Is the CCSD density matrix that of any state? Formaldehyde oxide (H₂COO) with O1–O2 at 1.9 Å, (10e, 9o)

The model geometry is planar Cs, with these bond lengths in Å: C–O1 1.26; O1–O2 1.30; C–H1 1.09; C–H2 1.08. Angles: O2–O1–C 121°, H1–C–O1 119°, H2–C–O1 116°. Dihedral: H1–C–O1–O2 0°. From there O1–O2 is set to 1.9 Å, the pieces moving rigidly. H is the Coulomb Hamiltonian of 10 electrons in the 9 natural orbitals of a ¹A′ CASSCF/def2-SVP solution, with 7 inner orbitals (7 a′) kept full. This finite model is defined by its integrals in double precision, and its lower bounds say nothing about the continuum.

Orbitals (Cs labels; main atomic weights):
1 (a″): O2 2pπ
2 (a′): σ(C–H); C 2s 36%, H2 1s 25%, C 2p 21%
3 (a′): σ(C–H); C 2p 55%, H1 1s 23%
4 (a′): σ(O1–O2); O1 2p 70%, O2 2p 13%
5 (a″): π(C–O1); O1 2p 65%, C 2p 35%
6 (a″): π*(C–O1); C 2p 62%, O1 2p 33%
7 (a′): σ*(O1–O2); O2 2p 55%, O1 2p 11%, non-valence 22%
8 (a′): σ*(C–H); H1 1s 31%, C 2s 31%, H2 1s 24%
9 (a′): σ*(C–H); C 2p 31%, H2 1s 28%, H1 1s 22%, non-valence 12%

The determinant Φ with occupations |222220000⟩ lies at −188.3784 hartree. E is H's lowest singlet eigenvalue, in millihartree (mEh) from there, and −E will be called the correlation energy. Which positivity conditions do the CCSD moments break, and does that take the CCSD energy below E?

Energy bounds are rounded outwards (lower ones down, upper ones up), and the Hartree–Fock, MP2, CCSD and CCSD(T) energies towards E. The bounds' gaps, and the percentages that follow, come from the printed numbers.

⟨H⟩ is linear in the one- and two-electron density matrices (the moments), so its minimum under conditions that every state obeys is a lower bound, here certified in interval arithmetic. The minimizing moments are called the optimum. With annihilators a, occupations n = a†a and their total N, ⟨B†B⟩ ≥ 0 for any linear combination B of monomials aa (D), a†a† (Q) or a†a (G). For aaa (T1) or a†aa (T2), the three-electron terms cancel in ⟨B†B + BB†⟩ ≥ 0. The moments are spin-invariant, and obey the sum rules ⟨X(N − 10)⟩ = ⟨XS_z⟩ = 0 for X = 1 or a†a.

Full CI (2,688 ¹A′ functions) gives a state Ψ with the leading weights |222220000⟩ 0.923, |222202000⟩ 0.034, |222020200⟩ 0.0098, |222111100⟩ 0.0092, |211220011⟩ 0.0056, |202220020⟩ 0.0027. Ψ proves E ≤ −114.892 and is numerically exact, so a lower bound's gap to that is its own slack. MP2, CCSD (iterated from the CISD amplitudes) and CCSD(T) are floating-point values for the same H, on the restricted Hartree–Fock solution that Φ relaxes to. Its HOMO–LUMO gap is 0.68 hartree. In mEh from Φ, it lies at −0.587, MP2 at −87.057, CCSD at −113.790 and CCSD(T) at −114.463.

The CCSD moments are symmetrized matrix elements between its left (Λ) and right states. They obey the sum rules and give its energy, but since the two states differ, squares need not be positive. Like the optima, they are uncertified. In this selection, n with no arrow counts both spins, and S is an orbital's spin.
rounded mean of | Ψ | CCSD | DQG+T1+T2 | DQG
n₁ | 1.999 | 1.999 | 1.999 | 1.989
n₂ | 1.982 | 1.983 | 1.982 | 1.977
n₃ | 1.980 | 1.980 | 1.980 | 1.978
n₄ | 1.964 | 1.966 | 1.963 | 1.956
n₅ | 1.916 | 1.917 | 1.915 | 1.907
n₆ | 0.086 | 0.084 | 0.087 | 0.106
n₇ | 0.035 | 0.033 | 0.036 | 0.043
n₈ | 0.020 | 0.020 | 0.021 | 0.024
n₉ | 0.016 | 0.016 | 0.017 | 0.021
a†₆↑a†₆↓a₅↓a₅↑ | −0.184 | −0.183 | −0.184 | −0.188
a†₇↑a†₇↓a₄↓a₄↑ | −0.102 | −0.101 | −0.103 | −0.112
a†₈↑a†₈↓a₂↓a₂↑ | −0.054 | −0.054 | −0.054 | −0.062
S₅·S₆ | −0.007 | −0.006 | −0.007 | −0.007
S₄·S₇ | −0.007 | −0.006 | −0.007 | −0.008

An eigenvalue is the least value of a condition's mean square over B with coefficients of norm 1. For the CCSD moments:
condition | eigenvalue | its operator B
D | −0.00012 | 0.77 a₇↓a₇↑ − 0.53 a₆↓a₆↑ + 0.24 a₈↓a₈↑ + 0.17 a₉↓a₉↑ − 0.10 a₅↓a₅↑ + …
Q | −0.00015 | 0.83 a†₅↑a†₅↓ − 0.49 a†₄↑a†₄↓ − 0.15 a†₂↑a†₂↓ + 0.15 a†₆↑a†₆↓ + …
G | −0.00015 | 0.65 a†₄↑a₇↓ − 0.61 a†₅↑a₆↓ − 0.29 a†₂↑a₈↓ − 0.20 a†₃↑a₉↓ − 0.18 a†₃↑a₇↓ + …
T1 | −0.00010 | 0.95 a₇↓a₇↑a₁↑ − 0.18 a₆↓a₆↑a₁↑ + 0.16 a₉↑a₇↓a₁↑ − 0.15 a₉↓a₇↑a₁↑ + 0.10 a₄↓a₄↑a₁↑ + …
T2 | −0.00017 | 0.53 n₅↑a₆↑ − 0.39 n₆↓a₆↑ + 0.33 n₅↓a₆↑ − 0.25 a†₆↓a₅↓a₅↑ − 0.20 a†₅↓a₆↓a₅↑ + …

CCSD violates Q, for example on orbitals 5 [π(C–O1)] and 6 [π*(C–O1)]. Take B₁ = a†₆↑a†₆↓ and B₂ = a†₅↑a†₅↓.
rounded mean of | Ψ | CCSD
B₁†B₁ = (1−n₆↑)(1−n₆↓) = 1 − n₆↑ − n₆↓ + n₆↑n₆↓ | 0.95031 | 0.95156
B₂†B₂ = (1−n₅↑)(1−n₅↓) = 1 − n₅↑ − n₅↓ + n₅↑n₅↓ | 0.03580 | 0.03525
B₁†B₂ = a₆↓a₆↑a†₅↑a†₅↓ = a†₅↑a†₅↓a₆↓a₆↑ | −0.18375 | −0.18338
In the last column the cross term's size exceeds the Cauchy–Schwarz limit √(0.95156×0.03525) = 0.18315. For B = 3B₁ + 16B₂, ⟨B†B⟩ = 9×0.95156 + 256×0.03525 − 96×0.18338 = −0.01644, against 0.07759 in Ψ.

CCSD violates G, for example on orbitals 4 [σ(O1–O2)], 5 [π(C–O1)], 6 [π*(C–O1)], 7 [σ*(O1–O2)] and 9 [σ*(C–H)]. Take B₁ = a†₆↑a₄↓, B₂ = a†₅↑a₇↓ and B₃ = a†₅↑a₉↓.
rounded mean of | Ψ | CCSD
B₁†B₁ = n₄↓(1−n₆↑) = n₄↓ − n₄↓n₆↑ | 0.943276 | 0.944027
B₂†B₂ = (1−n₅↑)n₇↓ = n₇↓ − n₅↑n₇↓ | 0.004133 | 0.003118
B₃†B₃ = (1−n₅↑)n₉↓ = n₉↓ − n₅↑n₉↓ | 0.000632 | 0.000268
B₁†B₂ = a†₄↓a₆↑a†₅↑a₇↓ = a†₄↓a†₅↑a₇↓a₆↑ | 0.054497 | 0.052782
B₁†B₃ = a†₄↓a₆↑a†₅↑a₉↓ = a†₄↓a†₅↑a₉↓a₆↑ | −0.005259 | −0.005661
B₂†B₃ = (1 − n₅↑)a†₇↓a₉↓ | −0.000075 | −0.000085
For B = B₁ − 16B₂ + 14B₃, the last column gives ⟨B†B⟩ = 0.944027 + 256×0.003118 + 196×0.000268 − 32×0.052782 − 28×0.005661 + 448×0.000085 = −0.014689, against 0.267640 in Ψ.

CCSD violates T1, for example on orbitals 1 [O2 2pπ], 3 [σ(C–H)], 4 [σ(O1–O2)], 5 [π(C–O1)], 6 [π*(C–O1)], 7 [σ*(O1–O2)] and 9 [σ*(C–H)]. Take B₁ = a₅↑a₃↑a₁↑, B₂ = a₅↑a₄↑a₁↑, B₃ = a₇↑a₆↑a₁↑ and B₄ = a₉↑a₆↑a₁↑ (braces are anticommutators).
rounded mean of | Ψ | CCSD
{B₁†, B₁} = n₁↑n₃↑n₅↑ + (1−n₁↑)(1−n₃↑)(1−n₅↑) = 1 − n₁↑ − n₃↑ − n₅↑ + n₁↑n₃↑ + n₁↑n₅↑ + n₃↑n₅↑ | 0.947994 | 0.948571
{B₂†, B₂} = n₁↑n₄↑n₅↑ + (1−n₁↑)(1−n₄↑)(1−n₅↑) | 0.941834 | 0.942520
{B₃†, B₃} = n₁↑n₆↑n₇↑ + (1−n₁↑)(1−n₆↑)(1−n₇↑) | 0.002335 | 0.001300
{B₄†, B₄} = n₁↑n₆↑n₉↑ + (1−n₁↑)(1−n₆↑)(1−n₉↑) | 0.000655 | 0.000274
{B₁†, B₂} = [n₁↑n₅↑ − (1−n₁↑)(1−n₅↑)]a†₃↑a₄↑ = −(1 − n₁↑ − n₅↑)a†₃↑a₄↑ | −0.000353 | −0.000408
{B₁†, B₃} = [n₁↑ + (1−n₁↑)]a†₃↑a†₅↑a₇↑a₆↑ = a†₃↑a†₅↑a₇↑a₆↑ | −0.008115 | −0.007724
{B₁†, B₄} = [n₁↑ + (1−n₁↑)]a†₃↑a†₅↑a₉↑a₆↑ = a†₃↑a†₅↑a₉↑a₆↑ | −0.006694 | −0.006187
{B₂†, B₃} = [n₁↑ + (1−n₁↑)]a†₄↑a†₅↑a₇↑a₆↑ = a†₄↑a†₅↑a₇↑a₆↑ | 0.036283 | 0.034195
{B₂†, B₄} = [n₁↑ + (1−n₁↑)]a†₄↑a†₅↑a₉↑a₆↑ = a†₄↑a†₅↑a₉↑a₆↑ | 0.000144 | −0.000210
{B₃†, B₄} = [n₁↑n₆↑ − (1−n₁↑)(1−n₆↑)]a†₇↑a₉↑ = −(1 − n₁↑ − n₆↑)a†₇↑a₉↑ | 0.000134 | 0.000125
For B = B₁ − 4B₂ + 106B₃ − 33B₄, the last column gives ⟨B†B + BB†⟩ = 0.948571 + 16×0.942520 + 11236×0.001300 + 1089×0.000274 + 8×0.000408 − 212×0.007724 + 66×0.006187 − 848×0.034195 − 264×0.000210 − 6996×0.000125 = −0.219105, against 10.023509 in Ψ.

The lower bounds L are:
conditions | L | gap over −E | seconds
DQ | −938.532 | 717% | 0.4
DQG | −128.394 | 12% | 0.6
DQG+T1 | −119.042 | 3.6% | 1.4
DQG+T1+T2 | −115.399 | 0.44% | 13
Each comes with an identity ⟨H⟩ − L = a sum of squares, which holds for any moments that obey the sum rules. Split by condition, the certificates found give, in mEh:
certificate | moments | D | Q | G | T1 | T2 | rounding | ⟨H⟩ − L
DQ | Ψ | 106.205 | 717.435 | – | – | – | 0.000 | 823.640
DQ | CCSD | 104.582 | 720.160 | – | – | – | 0.000 | 824.742
DQG | Ψ | 0.841 | 1.796 | 10.865 | – | – | 0.000 | 13.502
DQG | CCSD | 0.807 | 1.832 | 11.965 | – | – | 0.000 | 14.604
DQG+T1 | Ψ | 0.106 | 0.328 | 1.925 | 1.789 | – | 0.002 | 4.150
DQG+T1 | CCSD | 0.098 | 0.239 | 3.070 | 1.844 | – | 0.001 | 5.252
DQG+T1+T2 | Ψ | 0.003 | 0.007 | 0.047 | 0.004 | 0.445 | 0.001 | 0.507
DQG+T1+T2 | CCSD | 0.006 | 0.007 | 0.132 | 0.005 | 1.459 | 0.000 | 1.609

CCSD is at least 1.102 mEh above E (about 0.96% of −E), although no state has its moments. CCSD(T) is at least 0.429 mEh above E (about 0.37% of −E). MP2 is at least 27.835 mEh above E (about 24% of −E).